Weighted cluster bounds for the site-dependent Hubbard model on the NbO net at n = 4/3

Spin-½ electrons move on an infinite three-dimensional lattice with sites A, B, C, D, E and F in each cell. Each cell's bonds, with the far end's cell offset in brackets, are F–A(1,0,0), F–B(1,0,0), E–A(0,1,0), E–C(0,1,0), D–B(0,0,1), D–C(0,0,1), E–A(1,1,0), F–A(1,1,0), D–B(1,0,1), F–B(1,0,1), D–C(0,1,1), E–C(0,1,1). Each site has four bonds.

  H = −Σ_bonds t T_ij + Σ_sites U d_i,

with T_ij = Σ_σ (c†_iσ c_jσ + h.c.), n_i = n_i↑ + n_i↓ and d_i = n_i↑ n_i↓. Here t = 1; U = 8 on A, B and C; U = −4 on D, E and F. There are n = 4/3 electrons per site, or 8 per cell, and e is the ground-state energy per site. How well do clusters of 2 to 8 sites, and stars, bound e from below?

Bounds are rounded outwards (lower ones down, upper ones up), and levels are rounded down unless marked “about”. Unless stated otherwise, gaps and percentages come from the printed numbers.

Single bonds. Sharing each site's terms equally among its bonds writes H as a sum of two-site operators h.
  12 per cell (1 = F, 2 = A): h = −T_12 − d_1 + 2 d_2. Its covalent and two ionic singlets form [[0, −√2, −√2], [−√2, −1, 0], [−√2, 0, 2]]. With N = 0 to 4 electrons the lowest levels are 0, −1, −2.1775, 0.5 − 0.5√13 ≥ −1.3028 and 1.
A bond holds N = 8/3 on average, and the cheapest mixture has N = 2 and 3, with weights 1/3 and 2/3, so e ≥ 2 × [1/3 × (−2.1775) + 2/3 × (−1.3028)] ≥ −3.1888.

Stars. Give each site its own terms, with μ = 1, and half of each of its bonds. Its neighbours then enter through a single orbital 2, with hopping ½√(Σt²).
  A, B and C: Σt² = 4 × 1², so h = −T_12 + 8 d_1 − n_1, with lowest levels 0, −0.5 − 0.5√5 ≥ −1.6181, −2.1676, 2.5 − 0.5√53 ≥ −1.1401 and 6 for N = 0 to 4.
  D, E and F: Σt² = 4 × 1², so h = −T_12 − 4 d_1 − n_1, with lowest levels 0, −0.5 − 0.5√5 ≥ −1.6181, −6.3937, −3.5 − 0.5√29 ≥ −6.1926 and −6 for N = 0 to 4.
So e ≥ [3 × (−2.1676) + 3 × (−6.3937) + 1 × 8]/6 ≥ −2.9474.

Upper bounds come from trial states. Uncorrelated sites, filled at random so as to minimize just the on-site terms, have energy −2. A Hartree–Fock state (local spins up to 0.35, a net spin of 0.17 per site) gives e ≤ −2.4276. Separate rods holding 3/4 of the bonds, in matrix-product states of bond dimension 50, give e ≤ −2.3518. A gap is the distance from a lower bound to −2.4276, relative to the energy −2 + 2.4276 = 0.4276 gained over the uncorrelated sites.

Anderson's clusters. Averaging a ground state over the lattice's symmetries keeps its energy and gives equivalent terms equal means. The equivalent sites are A ~ B ~ C and D ~ E ~ F. So if a cluster operator h has the same total coefficient, for each type of term, as one cell of H − μ Σ n_i, then 6e − 8μ = ⟨h⟩, which is at least the lowest level λ of h over all sectors of particle number and Sᶻ. Each bound has its own best μ, and a cluster's means refer to a mixture of the lowest states of h with the right density. The table gives the lower bound on e when each total is shared equally, and when the shares are optimized. Sites are named by position, so B100 is site B of cell (1,0,0).
row | sites | shape | bonds | largest sector | equal weights | optimized | gap | seconds
(a) | D000 E000 C011 | path | 2 | 9 | −3.0750 | −3.0750 | 151% | <0.1
(b) | D000 E000 E001 C011 | star | 3 | 36 | −3.0243 | −3.0243 | 140% | <0.1
(c) | D000 E000 E001 D010 C011 | star | 4 | 100 | −2.9974 | −2.9974 | 133% | <0.1
(d) | D000 E000 F000 C011 B101 A110 | 6-ring | 6 | 400 | −2.8189 | −2.8189 | 92% | 0.1
(e) | D000 E000 B001 C001 C011 B101 | tree | 5 | 400 | −2.8782 | −2.6811 | 59% | 0.4
(f) | D000 E000 F000 B001 C011 B101 A110 | 6-ring, one dangling site | 7 | 1225 | −2.7796 | −2.7346 | 72% | 1
(g) | D000 E000 B001 C001 E001 C011 B101 | tree | 6 | 1225 | −2.9454 | −2.6675 | 56% | 1
(h) | D000 E000 F000 B001 C001 C011 B101 A110 | 6-ring, two dangling sites | 8 | 4900 | −2.7513 | −2.6579 | 54% | 4
(i) | D000 E000 B001 C001 E001 D010 C011 B101 | tree | 7 | 4900 | −2.9851 | −2.6543 | 53% | 4
With equal weights (g) and (i) each lose to some smaller cluster. Optimized, (e) with 6 sites beats every equal-weight row. At equal size, optimized (e) beats (d), (g) beats (f) and (i) beats (h) despite having fewer bonds.

Number the sites as listed, from 1. Row (e) has bonds 13 14 15 16 25. Its optimized weights, at μ = 2.18, round to
  h = −8.66(T_13 + T_14 + T_16)/3 − 3.16 T_15 − 0.18 T_25 + 14.44(d_3 + d_4 + d_6)/3 + 9.56 d_5 − 11.92 d_1 − 0.08 d_2 − 4.57(n_3 + n_4 + n_6)/3 − 1.97 n_5 − 6.6 n_1 + 0.06 n_2.
With 0, 1, 2, … electrons the lowest levels are about 0.00, −10.54, −28.98, −30.68, −32.11, −33.530, −33.529, −33.526, −33.44, −30.49, −26.86, −22.22, −14.16. The proved minimum gives e ≥ [−33.5300 + 2.18 × 8]/6 ≥ −2.6817. A separate certificate, not shown, has less rounded coefficients, and its own minimum over all particle numbers gives −2.6811.

Row (i) has bonds 13 14 17 18 27 57 67. In its certificate, at μ = 1.7, h is the sum over rows of the coefficient times the average of the operators.
operators | equal share | mean at equal shares (uncertified) | optimized coefficient, rounded
T_ij, total −12:
  T_13, T_14, T_18 | 3/7 | 0.63 | −7.03
  T_17 | 1/7 | 0.84 | −3.51
  T_27, T_57, T_67 | 3/7 | 0.76 | −1.46
d_i on A, B and C, total 24:
  d_3, d_4, d_8 | 3/4 | 0.03 | 6.72
  d_7 | 1/4 | 0.05 | 17.28
d_i on D, E and F, total −12:
  d_1 | 1/4 | 0.68 | −9.69
  d_2, d_5, d_6 | 3/4 | 0.90 | −2.31
n_i on A, B and C, total −5.1:
  n_3, n_4, n_8 | 3/4 | 0.92 | −2.14
  n_7 | 1/4 | 0.59 | −2.96
n_i on D, E and F, total −5.1:
  n_1 | 1/4 | 1.64 | −6.21
  n_2, n_5, n_6 | 3/4 | 1.89 | 1.11
The levels are about 0.00, −9.83, −25.82, −28.06, −28.73, −29.40, −29.45, −29.482, −29.483, −29.519, −29.523, −29.526, −29.12, −27.85, −25.94, −23.19, −8.40. The proved minimum gives e ≥ [−29.5264 + 1.7 × 8]/6 = −2.6544. A separate certificate with less rounded coefficients gives −2.6543. Equal weights let ⟨n_3⟩ exceed ⟨n_7⟩ by 0.33, and the optimum brings both to about 0.82.

Reweighting (i) gains 0.3308, or 59% of its gap at equal weights. By the unrounded bounds of separate runs, reweighting only n_i gives 39% of that gain, only d_i gives 19% and only T_ij gives 3%. Reweighting all but n_i gives 95%, all but d_i gives 83% and all but T_ij gives 76%.

The gap 0.2267 of (i) splits among the terms of H by the difference of their uncertified means:
term | coefficient per site | mean in the bound | in the best trial state | part of the gap
T_ij | −2 | 0.5033 | 0.3661 | 0.2744
d_i on A, B and C | 4 | 0.0158 | 0.0263 | 0.0420
d_i on D, E and F | −2 | 0.8555 | 0.9003 | −0.0896
These approximate parts add up to 0.2268.

Result: −2.6543 ≤ e ≤ −2.4276, a gap of 53%. The lower bound comes from the separate certificate for row (i).